Extinction rate of a population with threshold infection, coalescence and pair reproduction

Each site of an infinite chain is empty (0) or holds a particle (1). Strings of adjacent sites change as follows:
1 → 0 at rate 1
100 → 110, 001 → 011 and 101 → 111 at rate 1 each
11 → 10 and 11 → 01 at rate 1.5 each
110 → 111 and 011 → 111 at rate 0.5 each
Bound the gap α above the empty state: the supremum of the rates at which the mean particle number decays exponentially from every finite start.

Bounds are rounded outwards (lower ones down, upper ones up). The percentage width comes from the printed bounds.

Let [w] count the occurrences of a pattern w, with * for any site, and let a prime denote the expected rate of change. Empty sites can be eliminated, as in [10] = [1] − [11]. Then
[1]′ = [1] − 4[11] − [1*1]
[11]′ = 2[1] − 6[11] − 4[111] + 0.5[1*11] + 0.5[11*1] − [1111]
[1*1]′ = 3[11] − 2[1*1] − 6[111] + 2[1**1] − 3.5[1*11] − 3.5[11*1] + 2[1111] + 0.5[1**11] − 0.5[1*111] + 0.5[11**1] − 0.5[111*1]
[111]′ = 3[11] + [1*1] − 13[111] + 0.5[1*11] + 0.5[11*1] − 4[1111] + [11*11] − [11111]

Lower bounds. These equations need not close. It is enough to find a combination F, at least a multiple of the particle number, with F′ ≤ −γF in every finite configuration; then α ≥ γ.
- F = [1] has F′ = [1] − 4[11] − [1*1]. On the configurations 1, 11, 101, 111, 1001, 1011, 1101, 1111, −F′/F is −1.00, 1.00, −0.50, 2.00, −1.00, 0.67, 0.67, 2.50. In general −F′ + F = 4[11] + [101] + [111] ≥ 0, which does not show decay.
- F = 2[1] − [11] = [1] + [01] has F′ = −2[11] − 2[1*1] + 4[111] − 0.5[1*11] − 0.5[11*1] + [1111]. On the configurations 1, 11, 101, 111, 1001, 1011, 1101, 1111, −F′/F is 0, 0.67, 0.50, 0.50, 0, 0.90, 0.90, 0.40. In general −F′ = 2[011] + 2[101] + 0.5[1011] + 0.5[1101] ≥ 0, which does not show decay.
- F = 100[1] − 67[11] − 22[1*1] + 29[111] = 40[1] + 31[01] + 22[001] + 7[010] has F′ = −34[1] + 23[11] − 27[1*1] + 23[111] − 44[1**1] + 58[1*11] + 58[11*1] − 93[1111] − 11[1**11] + 11[1*111] − 11[11**1] + 29[11*11] + 11[111*1] − 29[11111]. On the configurations 1, 11, 101, 111, 1001, 1011, 1101, 1111, −F′/F is 0.34, 0.34, 0.53, 0.35, 0.56, 0.44, 0.44, 0.45. In general −F′ − 0.33F = 0.185[1] + 0.815[010] + 1.615[111] + 0.74[0011] + 14[0101] + 44[1001] + 20.26[1010] + 21[1111] + 7[01011] + 11[10011] + 11[11001] ≥ 0, so α ≥ 0.33.

Upper bounds. Ending the process once its particles span more than 3 sites only speeds the decay. The shapes 1, 11, 101, 111 then have the generator G = [[−3,2,0,0], [5,−8,0,3], [2,0,−5,1], [0,5,4,−12]]. The vector f = (6, 6, 4, 4) has −Gf = (6, 6, 4, 2) ≤ 1.00f, so α ≤ 1.00. Widths 2, 4, 6, 9, 12 with f optimized give 1.47, 0.744, 0.546, 0.454, 0.429 (the last in 4 s).

An F with F′ ≥ −γF likewise gives α ≤ γ. Linear programs over the patterns up to each length, verified in integers, give:
length | α ≥ | α ≤ | seconds
1 | fails (≈ −1.0) | 4.00 | 0.1
2 | none | 1.62 | 0.1
3 | 0.340 | 0.810 | 0.2
4 | 0.399 | 0.593 | 0.2
5 | 0.411 | 0.516 | 0.3
6 | 0.415 | 0.477 | 0.6
8 | 0.417 | 0.441 | 10

So 0.417 ≤ α ≤ 0.429, a width of 2.8% of the upper bound. Of the lengths tried, 3 is the first to prove exponential extinction.